A particle in a wavy disc with the harmonics 1, 3 and 5

A hard wall follows (0.8ρ cos t, ρ sin t), with ρ = 1 + 0.3 cos t − 0.05 cos 3t + 0.05 cos 5t. Bound the lowest eigenvalue λ of the continuum −∇² inside.

Bounds, including those on the sums u and v, are rounded outwards (lower ones down, upper ones up). Percentages come from the printed bounds.

The area is 0.838π, so Faber–Krahn gives λ ≥ 6.901. In polar coordinates, these two sums solve −∇²ψ = k²ψ exactly, for k = 2.63 and 2.76:

u = J₀(2.63r) + 0.68 J₁(2.63r) cos θ − 0.23 J₂(2.63r) cos 2θ − 0.31 J₃(2.63r) cos 3θ + 0.26 J₄(2.63r) cos 4θ + 1.4 J₅(2.63r) cos 5θ
v = J₀(2.76r) + 0.85 J₁(2.76r) cos θ − 0.17 J₂(2.76r) cos 2θ − 0.39 J₃(2.76r) cos 3θ + 0.28 J₄(2.76r) cos 4θ + 1.1 J₅(2.76r) cos 5θ

Along the part of the wall that symmetry doesn't repeat, with each term rounded to three decimals and left out if that gives zero:

t | r, θ | u on the wall | v on the wall
0° | 1.040, 0.0° | −0.158 + 0.293 − 0.109 − 0.081 + 0.026 + 0.041 = 0.012 | −0.213 + 0.328 − 0.082 − 0.111 + 0.032 + 0.039 = −0.007
15° | 1.033, 18.5° | −0.150 + 0.282 − 0.086 − 0.045 + 0.007 − 0.002 = 0.006 | −0.205 + 0.316 − 0.065 − 0.062 + 0.009 − 0.002 = −0.009
30° | 1.039, 35.8° | −0.157 + 0.238 − 0.034 + 0.024 − 0.021 − 0.040 = 0.010 | −0.212 + 0.266 − 0.026 + 0.033 − 0.026 − 0.039 = −0.004
45° | 1.098, 51.3° | −0.219 + 0.161 + 0.024 + 0.080 − 0.028 − 0.012 = 0.006 | −0.270 + 0.174 + 0.018 + 0.110 − 0.034 − 0.011 = −0.013
60° | 1.169, 65.2° | −0.284 + 0.089 + 0.073 + 0.096 − 0.006 + 0.055 = 0.023 | −0.327 + 0.090 + 0.053 + 0.130 − 0.007 + 0.053 = −0.008
75° | 1.147, 77.9° | −0.266 + 0.047 + 0.102 + 0.057 + 0.023 + 0.054 = 0.017 | −0.311 + 0.049 + 0.075 + 0.078 + 0.029 + 0.052 = −0.028
90° | 1.000, 90.0° | −0.111 + 0.106 + 0.023 = 0.018 | −0.168 + 0.081 + 0.029 = −0.058
105° | 0.829, 102.1° | 0.122 − 0.080 + 0.082 − 0.029 + 0.008 − 0.013 = 0.090 | 0.063 − 0.097 + 0.064 − 0.041 + 0.010 − 0.012 = −0.013
120° | 0.739, 114.8° | 0.256 − 0.165 + 0.051 − 0.036 − 0.001 − 0.007 = 0.098 | 0.201 − 0.205 + 0.040 − 0.051 − 0.002 − 0.007 = −0.024
135° | 0.713, 128.7° | 0.296 − 0.247 + 0.016 − 0.031 − 0.006 + 0.002 = 0.030 | 0.242 − 0.307 + 0.013 − 0.043 − 0.008 + 0.002 = −0.101
150° | 0.669, 144.2° | 0.363 − 0.320 − 0.021 − 0.009 − 0.004 + 0.005 = 0.014 | 0.312 − 0.401 − 0.017 − 0.012 − 0.006 + 0.005 = −0.119
165° | 0.597, 161.5° | 0.472 − 0.365 − 0.046 + 0.012 + 0.001 = 0.074 | 0.428 − 0.463 − 0.036 + 0.017 + 0.001 = −0.053
180° | 0.560, 180.0° | 0.527 − 0.377 − 0.052 + 0.018 + 0.003 − 0.002 = 0.117 | 0.486 − 0.479 − 0.041 + 0.026 + 0.004 − 0.002 = −0.006

A fine grid with a bound on the second derivative proves u ≥ 0.0051 and v ≤ −0.0033 on the whole wall. As v(0) = 1, a nodal domain of v lies inside, so λ ≤ 2.76² = 7.6176. If u were negative somewhere inside, that nodal domain would have the level 2.63², and so by Faber–Krahn an area of at least 0.8360π. For r ≤ 0.1, |Jₘ(x)| ≤ (x/2)ᵐ/m! gives u ≥ J₀(0.263) − 0.092 > 0. The remaining area 0.828π is too small. So u is positive, and by Barta λ ≥ 2.63² = 6.9169. Linear programs for the coefficients, which must leave a margin for the gaps in the grid, give:

highest order | lower | upper | gap/upper | time
0 | 4.17 | none found | – | 0.2 s
1 | 5.21 | 8.37 | 38% | 0.5 s
2 | 6.49 | 8.12 | 20% | 0.4 s
4 | 6.84 | 7.65 | 11% | 0.6 s
7 | 7.14 | 7.47 | 4.4% | 0.9 s
11 | 7.253 | 7.347 | 1.3% | 1.0 s
17 | 7.270 | 7.331 | 0.83% | 1.5 s

The best lower bound, 7.270, beats Faber–Krahn by 5.3%.